He⁺ in a hard sphere with a square-planar field and an electric field

In atomic units and without spin, H = ½p² − 2/r + 0.03(x⁴ − 6x²y² + y⁴) + 0.1z in the continuum ball r < 3, with ψ = 0 at its wall. Enclose E, the lowest level with L_z ≡ 2 mod 4 and even parity in y. Levels are counted within that sector.

Bounds are rounded outwards (lower ones and floors down, upper ones up). Gaps come from the printed numbers.

Split off U = 0.03(x⁴ − 6x²y² + y⁴) + 0.1z, which is at least −2.43 − 0.3 = −2.73 in the ball. The rest separates, and local energies bound its first levels:
level | orbital (m) | at least | with U = −2.73
1 | 3d (2) | 0.721 | −2.009
2 | 4f (2) | 1.686 | −1.044
3 | 5g (2) | 2.750 | 0.020
4 | 4d (2) | 3.208 | 0.478
5 | 6h (2) | 3.931 | 1.201
6 | 5f (2) | 4.773 | 2.043
7 | 7i (2) | 5.237 | 2.507

Try f = r²(3 − r)Y(2, 2), where Y(ℓ, m) are normalized spherical harmonics with Condon–Shortley signs, taken real and going as cos mφ.
  (x⁴ − 6x²y² + y⁴)Y(2, 2) = r⁴[(8/21)Y(2, 2) − (16√3/231)Y(4, 2) + (4√10010/1001)Y(6, 6) + (0.017970)Y(6, 2)], and ⟨r⁴⟩ = 3402/143.
  zY(2, 2) = r[(√7/7)Y(3, 2)], and ⟨r⟩ = 21/10.
With ⟨½p²⟩ = 2 and ⟨1/r⟩ = 1/2, E ≤ 2 − 1 + 0.27189 ≤ 1.272, and the variance is 2.498. Temple's bound E ≥ ⟨H⟩ − variance/(ρ − ⟨H⟩) needs a floor ρ under level 2 but above ⟨H⟩, and −1.044 is too low.

To raise it, replace U by sU − 2.73(1 − s), so that every level rises with s. A floor ρ for one level then stays valid at larger s. There, each negative root of (H − ρ)v = μ(H − ρ)²v in a basis gives a floor ρ + 1/μ for one of the levels below (Lehmann). With 184 polynomials, and each s chosen beforehand from their Ritz values:
s | floor used | new floors, from level 1 | seconds, given the matrices
0.15 | 2.507 for level 7 | −1.574, −0.614, 0.451, 0.915, 1.634, 2.471 | 0.01
0.4 | 2.471 for level 6 | −0.851, 0.103, 1.168, 1.641, 2.354 | 0.009
0.6 | 2.354 for level 5 | −0.275, 0.674, 1.739, 2.218 | 0.009
0.75 | 2.218 for level 4 | 0.156, 1.102, 2.167 | 0.009
1 | 2.167 for level 3 | 0.872, 1.814 | 0.008
With ρ = 1.814 as the floor for level 2, the single function f gives E ≥ 1.2719 − 2.498/0.5421 ≥ −3.4. Two orthogonal functions, each normalized, do better:
function | row of H | row of H² | coefficient
r²(3 − r)Y(2, 2) | 1.2719, 1.1337 | 4.1156, 11.5097 | 20
r²(3 − r)(r − 21/10)Y(2, 2) | 1.1337, 4.3968 | 11.5097, 43.5778 | −5
That mixture has ⟨H⟩ ≈ 391.94/425 ≈ 0.9222, ⟨H²⟩ ≈ 433.745/425 ≈ 1.0206 and variance 0.170, so 0.73 ≤ E ≤ 0.93.

Lehmann's lower bound is Temple's for the best mixture. Here it and Ritz's upper bound use polynomials in r, x, y and z that vanish at the wall, and Δ ≈ 0.943 is the distance to level 2.
degree | functions | Lehmann from 1.814 | Ritz | gap/Δ | seconds, given the matrices
3 | 1 | −3.4 | 1.3 | 5.0 | 0.002
4 | 3 | 0.73 | 0.91 | 0.19 | 0.002
5 | 6 | 0.826 | 0.885 | 0.063 | 0.002
6 | 10 | 0.831 | 0.884 | 0.056 | 0.002
7 | 16 | 0.843 | 0.876 | 0.035 | 0.002
9 | 34 | 0.87168 | 0.87227 | 6.3e-4 | 0.003
11 | 61 | 0.87188 | 0.87224 | 3.8e-4 | 0.004
13 | 100 | 0.8722187 | 0.8722205 | 1.9e-6 | 0.006
16 | 184 | 0.87222027 | 0.87222039 | 1.3e-7 | 0.02
The first floor, −1.044, is below E itself.

The best function has ⟨x⁴ − 6x²y² + y⁴⟩ ≈ 4.58 (f has 9.06) and ⟨z⟩ ≈ −0.112 (f has 0), and its largest weights are 0.9906 on Y(2, 2), 0.0059 on Y(3, 2), 0.0025 on Y(6, 6), 9.7e-4 on Y(4, 2) and 8.8e-6 on Y(7, 6) (uncertified).

Scaling the applied fields:
factor | steps in s | level 2's floor before | after | lower | upper
0.1 | 1 | 1.413 | 1.700 | 0.73879 | 0.73880
0.3 | 1 | 0.867 | 1.727 | 0.77201 | 0.77202
0.7 | 3 | −0.225 | 1.779 | 0.83223 | 0.83224
1 | 5 | −1.044 | 1.814 | 0.87222 | 0.87223
1.3 | 6 | −1.863 | 1.847 | 0.90801 | 0.90802